Quantum bond vibrations in indenyl, C₉H₇

In a Su–Schrieffer–Heeger model without Coulomb terms, 9 π electrons in all, each of spin ½, move on 9 carbon atoms, bonded along 1–2–3–4–5–6–7–8–9–1, 4–8. The one-electron matrix h has −t on each of the 10 bonds, and each t is the coordinate of its own untruncated oscillator, with the potential (t − 1)²/κ and the quantum ω. In units of an unstrained bond's hopping, κ = 0.6 and ω = 0.05. Enclose the ground energy E, counted from the free oscillators' zero-point energy.

Bounds are rounded outwards (lower ones down, upper ones up), and both terms of a bond's energy are rounded so as to lower it. The tables' gaps come from the printed numbers.

At t = 1, det(x + h) = (x⁴ + 2x³ − 2x² − 3x + 1)(x⁵ − 2x⁴ − 4x³ + 7x² + 3x − 4). The occupied Hückel levels are −2.323, −1.545, −1.194, −0.729, −0.295, the last singly, which before rounding give −11.876. A Lewis structure that doubles 1–9, 3–4, 5–6, 7–8, at t = 1.6, gives E ≤ −4·2.6 = −10.4.

At any geometry the electrons' energy is at least −tr|X|, with X = h − μ, and tr|X| ≤ tr(A + XA⁻¹X)/2 for every matrix A > 0. That is quadratic in the t's, so H lies above a set of softened harmonic oscillators. For μ = 0 and a diagonal A, each atom adds −A/2. A bond gains −ct², with c the mean of 1/A on its two atoms, and its ground energy is −c/(1 − κc) + (ω/2)(√(1 − κc) − 1).
A = 2.1, as in McClelland's bound, gives E ≥ −9·1.05 − 10(0.6667 + 0.0039) = −16.156. Better, take A = 2 on the seven atoms with two bonds and 2.4 on the two atoms with three bonds:
five bonds of type 2–2: c = 1/2, 1 − κc = 7/10, energy −0.7143 − 0.0041
four bonds of type 2–3: c = 11/24, 1 − κc = 29/40, energy −0.6322 − 0.0038
one bond of type 3–3: c = 5/12, 1 − κc = 3/4, energy −0.5556 − 0.0034
So E ≥ −(7·2 + 2·2.4)/2 − 5·0.7184 − 4·0.636 − 1·0.559 = −16.095.

From above, relaxing the bonds to t = 1 + κp, with p the bond order, moves the levels to −3.12, −2.14, −1.61, −1.03, −0.37, at an elastic cost of 2.153. From the unrounded levels, that determinant gives E ≤ −14.025, and mixing in states with one phonon and one electron–hole pair gives E ≤ −14.043 (20 ms). The tables give upper minus lower bound relative to the upper bound's gain over Hückel, here 2.167. The choice A = |X|, with μ at the Fermi level, makes the inequality exact at one geometry, but here μ lies on the half-filled level, so |X| is singular. The first two rows are worked above, and the last bound is a separate certificate with a full matrix A.
A | E ≥ | gap
a number | −16.156 | 98%
by number of bonds | −16.095 | 95%
optimized (0.1 s) | −14.257 | 9.9%

The optimized A leaves frequencies of 0.09, 0.37, 0.48, 0.57, 0.68, 0.75, 0.79, 0.81, 0.82, 0.85 times ω. Against the determinant it loses 0.232, 59% of that in the potential's minimum and 41% in zero-point energy, while the phonon admixture gains 0.018. Uncertified:
bonds | relaxed t | mean t in the lower bound
1–2, 5–6, 6–7 | 1.40 | 1.39
1–9, 2–3 | 1.38 | 1.39
3–4, 8–9 | 1.37 | 1.37
4–5, 7–8 | 1.27 | 1.27
4–8 | 1.31 | 1.31

one change | range of relaxed t | E ≥, optimized A | E ≤ | gap
ω = 0.03 | as above | −14.218 | −14.036 | 8.4%
ω = 0.3 | as above | −14.659 | −14.118 | 24%
ω = 0.5 | as above | −14.924 | −14.166 | 33%
ω = 1 | as above | −15.499 | −14.259 | 52%
κ = 0.1 | 1.05 to 1.07 | −12.298 | −12.237 | 17%
κ = 0.2 | 1.09 to 1.13 | −12.692 | −12.598 | 13%
κ = 0.3 | 1.14 to 1.20 | −13.083 | −12.960 | 11%
κ = 1.2 | 1.52 to 1.81 | −16.647 | −16.210 | 10%
κ = 1.5 | 1.64 to 2.02 | −17.860 | −17.294 | 10%